Sharing out the kinetic energy in H₈⁷⁺ as a piece of the square lattice

Nuclei 1–8, each of charge 1, are fixed in the xy plane at (0,1), (1,1), (2,0), (2,1), (3,0), (3,1), (4,1) and (5,1), in units of 0.5. An electron in ℝ³, at distances r₁, …, r₈ from them, has H = −½Δ − 1/r₁ − … − 1/r₈ in atomic units. How well do fragments of fewer than 8 nuclei bound its ground energy E from below?

Bounds are rounded outwards (lower ones down, upper ones up). Gaps, and the percentages of them closed, come from the printed bounds.

The point group C₂v makes the sites within {1,8}, {2,7}, {3,5} and {4,6} equivalent. The distances are
site | to 1 | to 2 | to 3 | to 4 | to 5 | to 6 | to 7 | to 8
1 | 0 | 0.5 | 1.12 | 1 | 1.58 | 1.5 | 2 | 2.5
2 | 0.5 | 0 | 0.707 | 0.5 | 1.12 | 1 | 1.5 | 2
3 | 1.12 | 0.707 | 0 | 0.5 | 0.5 | 0.707 | 1.12 | 1.58
4 | 1 | 0.5 | 0.5 | 0 | 0.707 | 0.5 | 1 | 1.5

If H is an average of Hamiltonians with charges on fewer sites, E is at least the average of their ground energies, since H's ground state is a trial state for each of these fragments. If each fragment's weight is shared among its images under C₂v, it's enough to match the total charges 2 on {1,8}, 2 on {2,7}, 2 on {3,5} and 2 on {4,6}. Single atoms do best with charge 8 each and the weights 1/4, 1/4, 1/4 and 1/4, which gives E ≥ −32. For more sites, a search with linear programs picks weights, and charges in steps of 0.5. Beyond pairs it skips some sets of sites, favouring the most spread out. Pairs are certified in spheroidal coordinates, larger fragments by Birman–Schwinger.

With nearest-neighbour pairs:
−½Δ − 4/r₁ − 4/r₂ (sites 0.5 apart) ≥ −17.65, weight 1/2
−½Δ − 4/r₃ − 4/r₅ (sites 0.5 apart) ≥ −17.65, weight 1/4
−½Δ − 4/r₄ − 4/r₆ (sites 0.5 apart) ≥ −17.65, weight 1/4
The charges add up: (1/2)(4) = 2 on {1,8}; (1/2)(4) = 2 on {2,7}; (1/4)(8) = 2 on {3,5}; (1/4)(8) = 2 on {4,6}. So E ≥ −(1/2)(17.65) − (1/4)(17.65) − (1/4)(17.65) ≥ −17.65.

With all pairs:
−½Δ − 4/r₁ − 4/r₆ (sites 1.5 apart) ≥ −10.86, weight 1/2
−½Δ − 4/r₂ − 4/r₅ (sites 1.12 apart) ≥ −12.14, weight 1/2
The charges add up: (1/2)(4) = 2 on {1,8}; (1/2)(4) = 2 on {2,7}; (1/2)(4) = 2 on {3,5}; (1/2)(4) = 2 on {4,6}. So E ≥ −(1/2)(10.86) − (1/2)(12.14) ≥ −11.50.

With triples:
−½Δ − 3/r₁ − 2/r₃ − 3/r₆ (sites 1.12, 1.5, 0.707 apart) ≥ −9.90, weight 47/73
−½Δ − 2.5/r₁ − 2.5/r₄ − 3/r₇ (sites 1, 2, 1 apart) ≥ −9.06, weight 2/73
−½Δ − 2.5/r₂ − 2/r₃ − 3/r₇ (sites 0.707, 1.5, 1.12 apart) ≥ −8.83, weight 16/73
−½Δ − 3/r₂ − 2.5/r₃ − 3.5/r₇ ≥ −11.44, weight 8/73
The charges add up: (47/73)(3) + (2/73)(2.5) = 2 on {1,8}; (2/73)(3) + (16/73)(5.5) + (8/73)(6.5) = 2 on {2,7}; (47/73)(2) + (16/73)(2) + (8/73)(2.5) = 2 on {3,5}; (47/73)(3) + (2/73)(2.5) = 2 on {4,6}. So E ≥ −(47/73)(9.90) − (2/73)(9.06) − (16/73)(8.83) − (8/73)(11.44) ≥ −9.82.

With quadruples:
−½Δ − 3/r₁ − 2/r₃ − 2.5/r₆ − 2.5/r₈ (sites 1.12, 1.5, 2.5, 0.707, 1.58, 1 apart) ≥ −10.75, weight 3/28
−½Δ − 2.5/r₁ − 1.5/r₄ − 1.5/r₅ − 1.5/r₆ (sites 1, 1.58, 1.5, 0.707, 0.5, 0.5 apart) ≥ −8.19, weight 2/7
−½Δ − 3/r₁ − 2/r₄ − 2/r₅ − 1.5/r₆ ≥ −10.73, weight 1/7
−½Δ − 2.5/r₁ − 2/r₄ − 1.5/r₆ − 2/r₇ (sites 1, 1.5, 2, 0.5, 1, 0.5 apart) ≥ −9.51, weight 3/28
−½Δ − 2.5/r₂ − 1.5/r₃ − 1.5/r₅ − 2.5/r₇ (sites 0.707, 1.12, 1.5, 0.5, 1.12, 0.707 apart) ≥ −9.67, weight 5/14
The charges add up: (3/28)(5.5) + (2/7)(2.5) + (1/7)(3) + (3/28)(2.5) = 2 on {1,8}; (3/28)(2) + (5/14)(5) = 2 on {2,7}; (3/28)(2) + (2/7)(1.5) + (1/7)(2) + (5/14)(3) = 2 on {3,5}; (3/28)(2.5) + (2/7)(3) + (1/7)(3.5) + (3/28)(3.5) = 2 on {4,6}. So E ≥ −(3/28)(10.75) − (2/7)(8.19) − (1/7)(10.73) − (3/28)(9.51) − (5/14)(9.67) ≥ −9.50.

All 8 nuclei together, with 11 Sturmian shells each, give −9.0968 ≤ E ≤ −9.0905 in 1.7 s. Gaps are measured from −9.0905.
fragments | site sets tried | lower | gap/(−E) | previous gap closed | added time
atoms | 4 | −32 | 252% | – | –
nearest-neighbour pairs | 5 | −17.65 | 94% | 63% | 0.1 s
all pairs | 16 | −11.50 | 27% | 72% | 0.7 s
triples | 16 | −9.82 | 8.0% | 70% | 21 s
quadruples | 14 | −9.50 | 4.5% | 44% | 29 s

By weight, the chosen pairs are 1.31 apart, against 1.05 over all 28 pairs. Searching again without one pair and its equivalents takes −11.50 to −11.71 for {1,6} and −11.71 for {2,5}. The pair bound lets each fragment choose its own state, with these uncertified moments:
state | ⟨−½Δ⟩ | ⟨1/r⟩ at 1,8 | ⟨1/r⟩ at 2,7 | ⟨1/r⟩ at 3,5 | ⟨1/r⟩ at 4,6
{1,6}, charges 4, 4 | 7.34 | 2.27 | – | – | 2.27
{2,5}, charges 4, 4 | 6.99 | – | 2.39 | 2.39 | –
all 8 | 3.0 | 0.837 | 1.34 | 1.84 | 2.02
On average they pay 7.17 of kinetic energy for 18.7 of attraction, where the real state pays 3.0 for 12.1.